Inner projections for two fermions on a ring, with van der Waals repulsion

Two spin-polarized fermions on a ring have H = ½(p₁² + p₂²) + V, with V = 30/r⁶ along the chord r, for unit radius. E is the second level with total angular momentum 0.

Bounds are rounded outwards (lower ones down, upper ones up). Gaps come from the printed numbers.

Write the state as f(r) times the free state with momenta −1 and 1. On f, H = 1 + K + V, and means ⟨…⟩ have the weight r²(4 − r²)^(1/2) on [0, 2]. Here Krᵏ = ¼k(k + 4) rᵏ − k(k + 1) rᵏ⁻², so Kr = −2/r + (5/4)r, Kr² = −6 + 3r², Kr³ = −12r + (21/4)r³ and Kr⁴ = −20r² + 8r⁴. Its levels are 0, 3, 8, 15, 24, … ⟨Krᵏ⟩ = 0 and ⟨r⟩ = μ = (64/15)/π ≈ 1.358122 give ⟨r⁻¹⟩ = (5/8)μ, ⟨r²⟩ = 2, ⟨r³⟩ = (16/7)μ, ⟨r⁴⟩ = 5, ⟨r⁵⟩ = (128/21)μ, ⟨r⁶⟩ = 14, ⟨r⁷⟩ = (4096/231)μ, ⟨r⁸⟩ = 42, ⟨r⁹⟩ = (163840/3003)μ, ⟨r¹⁰⟩ = 132, ⟨r¹¹⟩ = (524288/3003)μ, ⟨r¹²⟩ = 429, ⟨r¹³⟩ = (4194304/7293)μ and ⟨r¹⁴⟩ = 1430.

Schwarz's inequality gives V ≥ |g⟩⟨g|/⟨g²/V⟩ for any g. Choosing g = (K − ε)f makes this weaker repulsion solvable: it lifts as many of K's levels above ε as the quadratic form G = ⟨fg⟩ + ⟨g²/V⟩ has negative directions. Try f = 1 − (1/2)r², with Kf = 3 − (3/2)r² and 1/V = r⁶/30:
⟨f²⟩ = ⟨1 − r² + (1/4)r⁴⟩ = 1 − 2 + 5/4 = 1/4
⟨r⁶f²⟩ = ⟨r⁶ − r⁸ + (1/4)r¹⁰⟩ = 14 − 42 + 33 = 5.
So G = (1/6)(ε − 3)² − (1/4)(ε − 3), negative from 3.000 to 4.500. Hence E − 1 ≥ 4.500.

At ε = 10.039, two of three levels must be lifted:
f = 1 − 0.10983r − 1.169r² + 0.58183r³ − 0.039809r⁴
g ≈ 0.21966/r − 3.025 − 6.01666r + 9.02477r² − 2.78638r³ + 0.0811706r⁴ (used unrounded)
⟨fg⟩ ≈ −0.3729
⟨g²/V⟩ ≈ 0.1277;
f = 1 − 9.1836r + 24.41r² − 23.919r³ + 7.2784r⁴
g = 18.3672/r − 156.499 + 367.7426604r − 317.38999r² + 114.548091r³ − 14.8406576r⁴
⟨fg⟩ ≈ −5.439938
⟨g²/V⟩ ≈ 5.439807.
G ≈ [[−0.2452, 1.03×10⁻⁵], [1.03×10⁻⁵, −0.000131]] is negative definite, so E − 1 ≥ 10.039. Bazley's projection on 2, 3, 4, 8 and 16 of K's eigenfunctions gives 8.000, 8.957, 9.901, 10.0724 and 10.0748458.

Building f from the first n of 1, r, r², …, with Rayleigh–Ritz in r², r³, r⁴, …, encloses E − 1. Gaps are relative to V's shift of this level, about 7.07.
n | lower | upper | gap | time
3 | 7.99 | 15.86 | 111% | 20 ms
4 | 8.70 | 10.32 | 23% | 20 ms
6 | 10.044 | 10.091 | 0.66% | 30 ms
8 | 10.0726 | 10.0769 | 0.061% | 40 ms
12 | 10.07478 | 10.07498 | 0.0028% | 70 ms
16 | 10.0748493 | 10.0748534 | 5.8×10⁻⁵% | 0.11 s
24 | 10.0748515206 | 10.0748515277 | 1.0×10⁻⁷% | 0.24 s
So 11.0748515206 ≤ E ≤ 11.0748515277.